Proving the ground-state spin of a dimer of σ-, π- and δ-bonded ions with 14 electrons as the hopping varies

The cluster has eight orbitals and 14 electrons, with model parameters in eV:
- ion A: orbitals σ, π, π′ and δ at ε = 0; U = 2, J = 0.3
- ion B: orbitals σ, π, π′ and δ at ε = −1; U = 2, J = 0.3
Each atom has Σ εᵢnᵢ + U Σ nᵢ↑nᵢ↓, plus Kanamori's (U − 5J/2)nᵢnⱼ − 2J Sᵢ·Sⱼ + J(c†ᵢ↑c†ᵢ↓cⱼ↓cⱼ↑ + h.c.) for each pair of its orbitals. The hopping −t Σσ (c†ᵢσ cⱼσ + h.c.) has t = 2 for A(σ)–B(σ); t = 1 for A(π)–B(π) and A(π′)–B(π′); t = 0.25 for A(δ)–B(δ).

Let H(λ) be this Hamiltonian with every hopping multiplied by λ. E(S) is the finite model's lowest energy with 14 electrons and total spin S. Which spin is lowest at each point of 0.2 ≤ λ ≤ 0.6?

Lower bounds are rounded down, intervals where the spin is proved are rounded inwards, and those that contain a crossing outwards. Percentages come from the printed intervals.

Values on a grid prove nothing in between, but each E is a minimum of functions linear in λ, and so is concave. It therefore lies above the chord through any two lower bounds, between their points, and below the straight line ⟨H(λ)⟩ of any one trial state, whose slope is that state's hopping energy per unit λ. The lower bounds below come from verified Cholesky factorizations (the numbers of multiplets are 36 for S = 0 and 28 for S = 1; 0.05 s in all), and the lines from the lowest state at each point, rounded upwards.

λ | E(0) ≥ | line above E(0) | E(1) ≥ | line above E(1)
0.2 | 49.6375 | 50.2105 − 2.8642λ | 49.5691 | 50.0684 − 2.4962λ
0.32 | 49.2652 | 50.3168 − 3.2861λ | 49.2622 | 50.0979 − 2.6113λ
0.35 | 49.1656 | 50.3387 − 3.3514λ | 49.1835 | 50.1056 − 2.6344λ
0.6 | 48.2831 | 50.4779 − 3.6579λ | 48.5061 | 50.1686 − 2.7707λ

The lines above E(0) from λ = 0.35 and 0.6 meet at λ ≈ 0.45416, at a height of 48.8166. The rival chord, under E(1), is at 48.9013 there and clears both ends too, so S = 0 on that whole interval. Between λ = 0.32 and 0.35, the chord under E(0) minus the line 50.0979 − 2.6113λ above E(1) goes from 0.002916 to −0.018345, which gives S = 1 from 0.32 up to 0.3241. Between λ = 0.35 and 0.32, the chord under E(1) minus the line 50.3387 − 3.3514λ above E(0) goes from 0.01779 to −0.004052, which gives S = 0 from 0.35 down to 0.326. The points were chosen one at a time, each near the middle of a long stretch that was still open. Using every interval's chords and the lines from its two ends, they decide this much:

point added | proved | share of the range left open
0.2 and 0.6 | S = 1 on (0.2, 0.276); S = 0 on (0.378, 0.6) | 26%
0.35 | S = 1 on (0.2, 0.314); S = 0 on (0.328, 0.6) | 3.5%
0.32 | S = 1 on (0.2, 0.3241); S = 0 on (0.3246, 0.6) | 0.13%

The triplet and the singlet cross somewhere in 0.3241 ≤ λ ≤ 0.3246. At λ = 0.32 their lines' slopes are −2.6113 and −3.2861, so raising λ favours the singlet.